Casimir inequalities for a spin-½ Heisenberg branched chain with five sites and one pendant spin per cell

Each cell n ∈ ℤ has spins aₙ, bₙ, cₙ, dₙ and fₙ of length ½ (ħ = 1), and

H = Σₙ [aₙ·bₙ + aₙ·cₙ + fₙ·aₙ₊₁ + cₙ·dₙ + dₙ·fₙ].

Bound the ground-state energy per cell, e, in exact rationals by adding angular momenta.

Bounds and percentage ranges are rounded outwards (lower ends down, upper ends up), but a fraction's decimal after ≈ is rounded to the nearest. The gap and percentages come from the printed bounds.

Averaged over n, let x = ⟨aₙ·bₙ⟩, y = ⟨aₙ·cₙ + fₙ·aₙ₊₁⟩/2 and z = ⟨cₙ·dₙ + dₙ·fₙ⟩/2, so that e = x + 2y + 2z. A block here is two groups of spins, with one coupling inside each and one between them. The pairs in a group of total length A add up to [A(A + 1) − Σs(s + 1)]/2, and groups of lengths A ≥ B have a scalar product in [−B(A + 1), AB]. A block's lowest level, averaged over its images under the lattice's symmetries, is a linear inequality on the means, and a linear program combines these.

Single bonds give x ≥ −3/4, y ≥ −3/4 and z ≥ −3/4, so e ≥ −3/4 − 3/2 − 3/2 = −15/4 = −3.75.

Blocks of three spins:
- a₁·(b₁ + c₁) ≥ −½×(1 + 1), so x + y ≥ −1 (the last optimum had −3/2).
- f₁·(d₁ + a₂) ≥ −½×(1 + 1), so y + z ≥ −1 (was −3/2).
- d₁·(c₁ + f₁) ≥ −½×(1 + 1), so z ≥ −1/2 (was −3/4).
Then e = (x + y) + (y + z) + z ≥ −1 − 1 − 1/2 = −5/2 = −2.5. An optimal point is x = −1/2, y = −1/2, z = −1/2.

Blocks of four spins:
- a₂·(f₁ + b₂ + c₂) ≥ −½×(3/2 + 1), so x + 2y ≥ −5/4 (was −3/2).
Then e = (x + 2y) + 2z ≥ −5/4 − 1 = −9/4 = −2.25. An optimal point is x = −3/4, y = −1/4, z = −1/2. Such blocks of five or six gain nothing in x, y and z alone.

All two-group blocks of up to six among seven consecutive spins (ordered a₁, b₁, c₁, d₁, f₁, a₂, …), with 19 unknowns, stay at −9/4.

From above, take products of blocks in which two groups at full length are coupled to their least total spin. The projection theorem gives the moments, and a bond between blocks has their product. Periods of 1 and 2 cells were searched.
- Single spins, repeated every cell: point a₁, d₁ up and b₁, c₁, f₁ down. Then x = −1/4, y = −1/4 and z = −1/4, so e ≤ −5/4 = −1.25.
- Pairs, repeated every cell: couple a₁ with b₁ to a singlet, so that ⟨a₁·b₁⟩ = −3/4; likewise d₁ with f₁; point c₁ up. Then x = −3/4, y = 0 and z = (0 − 3/4)/2 = −3/8, so e ≤ −3/2 = −1.5.
- Up to five spins, repeated every two cells: couple a₁ with b₁ to a singlet, so that ⟨a₁·b₁⟩ = −3/4; likewise c₁ with d₁; couple f₁ + b₂ (spin 1) with a₂ to total spin ½, pointing up, so that, for example, ⟨f₁·a₂⟩ = −1/2, ⟨fᶻ₁⟩ = 1/3 and ⟨aᶻ₂⟩ = −1/6; likewise c₂ + f₂ with d₂, pointing up. Then x = (−3/4 − 1/2)/2 = −5/8, y = (−1/2 + 2×0 − 1/18)/4 = −5/36 and z = (−3/4 − 2×1/2 + 0)/4 = −7/16, so e ≤ −16/9 ≈ −1.7778.

Numerically, locally translation-invariant density matrices on 11 spins certify e ≥ −2.1047 (0.8 s for the best cluster tried), and a matrix-product state of bond dimension 32 certifies e ≤ −2.1002 (0.7 s). The gap between the rational bounds −9/4 and −16/9 is 0.472, about 22% of |e| ≈ 2.1002. By the numerical bounds, the rational lower bound's own error is 30 to 32% of that gap.

The matrix-product state has x = −0.516, y = −0.324 and z = −0.468 (uncertified). Its excess over −9/4 is the sum of each inequality's slack times its multiplier:

inequality | slack | multiplier | product
x + 2y ≥ −5/4 | 0.086 | 1 | 0.086
z ≥ −1/2 | 0.032 | 2 | 0.064

These products, from the rounded means, add up to 0.150.